The mass polarization in the lowest ⁴S level of Ar¹⁵⁺, from bounds on energies

Ar¹⁵⁺ has three electrons around a clamped point nucleus of charge Z = 18. In the continuum, H = Σᵢ(pᵢ²/2 − 18/rᵢ) + Σᵢ<ⱼ 1/rᵢⱼ hartree. The sector ⁴S has spin 3/2, L = 0 and even parity, with multiplets at E₁ ≤ E₂ ≤ …. Enclose the mean of A = Σᵢ<ⱼ pᵢ·pⱼ in the exact state at E₁.

Bounds, including the one on the percentage change in the shift, are rounded outwards (lower ones down, upper ones up). Widths and that change come from the printed bounds.

Let E(s) be the lowest ⁴S level of H + sA. Using the exact state as a trial function for it gives E(s) ≤ E₁ + s⟨A⟩. So an upper bound on E₁ and a lower bound on E(s) confine ⟨A⟩, from below if s > 0 and from above if s < 0. With 300 Gaussians exp(−Σ aᵢⱼ rᵢ·rⱼ), projected on ⁴S, E₁ ≤ −214.27117. That state has ⟨A⟩ = −0.2757, which isn't a bound. A separate calculation gives E₁ ≥ −214.273 and E₂ ≥ −213.101.

With T the kinetic energy, (Σpᵢ)² ≥ 0 gives A ≥ −T, and Σ(pᵢ − pⱼ)² ≥ 0 gives A ≤ 2T. The virial theorem has ⟨T⟩ = −E₁, so for free −214.273 ≤ ⟨A⟩ ≤ 428.546.

Temple's inequality for H + sA needs a lower bound ρ on its second level. The kinetic energy T + sA is at least (1 − s)T for s > 0, and (1 − 2|s|)T for s < 0. By dilation, −213.101 divided by the same factor will do. It sinks to −214.27117 at s = 0.0055 and s = −0.0027, which limits the steps. We reoptimize the Gaussians for each s, and use the form of the inequality that weights the residual by inverse kinetic energy, in ball arithmetic. The sixth column is the width of E(s)'s enclosure divided by the size of s.
s | ρ | E(s) ≤ | E(s) ≥ | ⟨A⟩ | width per step | seconds
−0.001 | −213.529 | −214.27094 | −214.27797 | ≤ 6.80 | 7.0 | 15
−0.0003 | −213.229 | −214.27110 | −214.27604 | ≤ 16.3 | 16 | 15
−0.0001 | −213.144 | −214.27115 | −214.27586 | ≤ 46.9 | 47 | 13
−0.00003 | −213.114 | −214.27117 | −214.27580 | ≤ 155 | 150 | 13
0.00003 | −213.108 | −214.27118 | −214.27580 | ≥ −155 | 150 | 13
0.0001 | −213.123 | −214.27120 | −214.27579 | ≥ −46.2 | 46 | 13
0.0003 | −213.165 | −214.27126 | −214.27611 | ≥ −16.5 | 16 | 14
0.001 | −213.315 | −214.27150 | −214.27726 | ≥ −6.09 | 5.8 | 14

The best steps are 0.001 and −0.001, so −6.09 ≤ ⟨A⟩ ≤ 6.80, a width of 6.0% of the kinetic energy. At s = 0 the same inequality gives E₁ ≥ −214.27578, a width of only 0.0046.

To first order a nucleus of mass M shifts the level by ⟨(Σpᵢ)²⟩/2M = (−E₁ + ⟨A⟩)/M. With −214.273 ≤ E₁ ≤ −214.27117, the numerator lies in [208, 222]. The sign of ⟨A⟩ isn't decided, but it changes the shift that reduced masses alone would give by at most 3.2%.